Completing the square for H₆⁵⁺ as a pentagonal pyramid

Nuclei 1–5 (charge 1) are at height z = 0, 0.68 from the z axis, at azimuths 0°, 72°, …, 288°; nucleus 6 (charge 1) is at (0,0,0.96). They are held fixed. An electron in ℝ³, at distances r₁, …, r₆ from them, has H = −½Δ − 1/r₁ − … − 1/r₆ in atomic units. We bound its ground energy E from below by an inequality that holds point by point.

Bounds are rounded outwards (lower ones down, upper ones up). Gaps, and the percentages of them closed, come from the printed numbers.

For any real vector field F, ‖∇ψ + Fψ‖² ≥ 0 shows that E is at least the infimum of W = V + ½div F − ½|F|², V being H's potential. With unit vectors uᵢ pointing away from the nuclei, div uᵢ = 2/rᵢ. So F = u₁ + u₂ + u₃ + u₄ + u₅ + u₆ cancels V exactly, but reaches |F| = 6 far away and proves only E ≥ −18.

The point group C₅v makes the sites within {1–5} equivalent. The distances are
site | to 1 | to 2 | to 3 | to 4 | to 5 | to 6
1 | 0 | 0.799 | 1.29 | 1.29 | 0.799 | 1.18
6 | 1.18 | 1.18 | 1.18 | 1.18 | 1.18 | 0

Keep those cusps but let F = Σ fᵢuᵢ weaken with tᵢ = rᵢ/(rᵢ + 0.8). Then V + ½div F = Σ [(fᵢ − Zᵢ)/rᵢ + ½uᵢ·∇fᵢ], Zᵢ being the charges. Tuning the coefficients, and then searching among round ones nearby, gives
f₁ = 1 − 1.6t₁ − 2.6t₁² + 1.55t₁(t₂+t₅) + 0.1t₁(t₃+t₄) + 0.6t₁t₆,
f₆ = 1 − 0.85t₆ − 1.45t₆² + 0.2t₆(t₁+t₂+t₃+t₄+t₅),
and the others by symmetry. Far away every t is 1, so Σ fᵢ = 5×0.7 + (−0.3) = 3.2 and W = −5.12. At some nearer points, in floating point, with W from the two rounded columns before it:
point | all tᵢ | all fᵢ | V + ½div F | ½F² | W
centroid | 0.47 0.47 0.47 0.47 0.47 0.50 | 0.55 0.55 0.55 0.55 0.55 0.45 | −5.860 | 0.016 | −5.876
midway 1–2 | 0.33 0.33 0.56 0.61 0.56 0.58 | 0.79 0.79 0.36 0.37 0.36 0.29 | −4.971 | 0.602 | −5.573
midway 1–6 | 0.42 0.50 0.58 0.58 0.50 0.42 | 0.67 0.49 0.38 0.38 0.49 0.60 | −5.071 | 0.752 | −5.823
midway 1–3 | 0.45 0.37 0.45 0.52 0.52 0.55 | 0.57 0.73 0.57 0.46 0.46 0.34 | −5.693 | 0.070 | −5.763
0.8 beyond 1, seen from the centroid | 0.50 0.64 0.72 0.72 0.64 0.70 | 0.82 0.48 0.40 0.40 0.48 0.15 | −2.113 | 3.346 | −5.459
At a nucleus W stays finite, but can depend on the direction of approach: −4.81 ± 0.44 at 1 and −5.35 ± 0.30 at 6. The lowest value that a search finds is −5.902, at the distances 1.3, 1.3, 1.3, 1.3, 1.3, 0.20 from the nuclei. Points prove nothing between them, so interval arithmetic covers space, up to symmetry, with about 40000 boxes, and proves W ≥ −5.91 in all of them and beyond. Hence E ≥ −5.91.

W is concave in the coefficients, so tuning them is a convex problem. The proved floors below come from unrounded coefficients, tuned with a penalty on their size and a margin far away to spare boxes; the last column is the optimum without those, on sample points and uncertified. If ten million boxes give no proof, the penalty is raised, and the table counts only the last try. Gaps are measured from the top of −5.71432 ≤ E ≤ −5.71341, which 18 Sturmian shells give in 2.7 s.
terms in fᵢ | coefficients | E ≥ | gap/(−E) | boxes | time | optimum
tᵢ | 2 | −8.5 | 49% | 1000 | 0.4 s | −8.47
up to tᵢ² | 4 | −7.41 | 30% | 4000 | 0.5 s | −7.32
up to tᵢ⁴ | 8 | −6.47 | 13% | 30000 | 0.8 s | −6.45
up to tᵢ², tᵢtⱼ | 8 | −5.9 | 3.3% | 70000 | 1.8 s | −5.87
up to tᵢ³, tᵢtⱼ | 10 | −5.77 | 0.99% | 1000000 | 9.0 s | −5.768
up to tᵢ⁴, tᵢtⱼ, tᵢ²tⱼ, tᵢtⱼ² | 20 | −5.743 | 0.52% | 800000 | 9.0 s | −5.737

From the optimum −7.32, two more powers of tᵢ close 54% of the gap, and the products tᵢtⱼ instead close 90%. Leaving out one product and its symmetric partners lowers the optimum −5.87 to −6.33 for t₁t₆ (1.18 apart) and −5.96 for t₁t₂ (0.799 apart), but widens the fourth row's optimal gap by under a fifth for t₁t₃ (1.29 apart).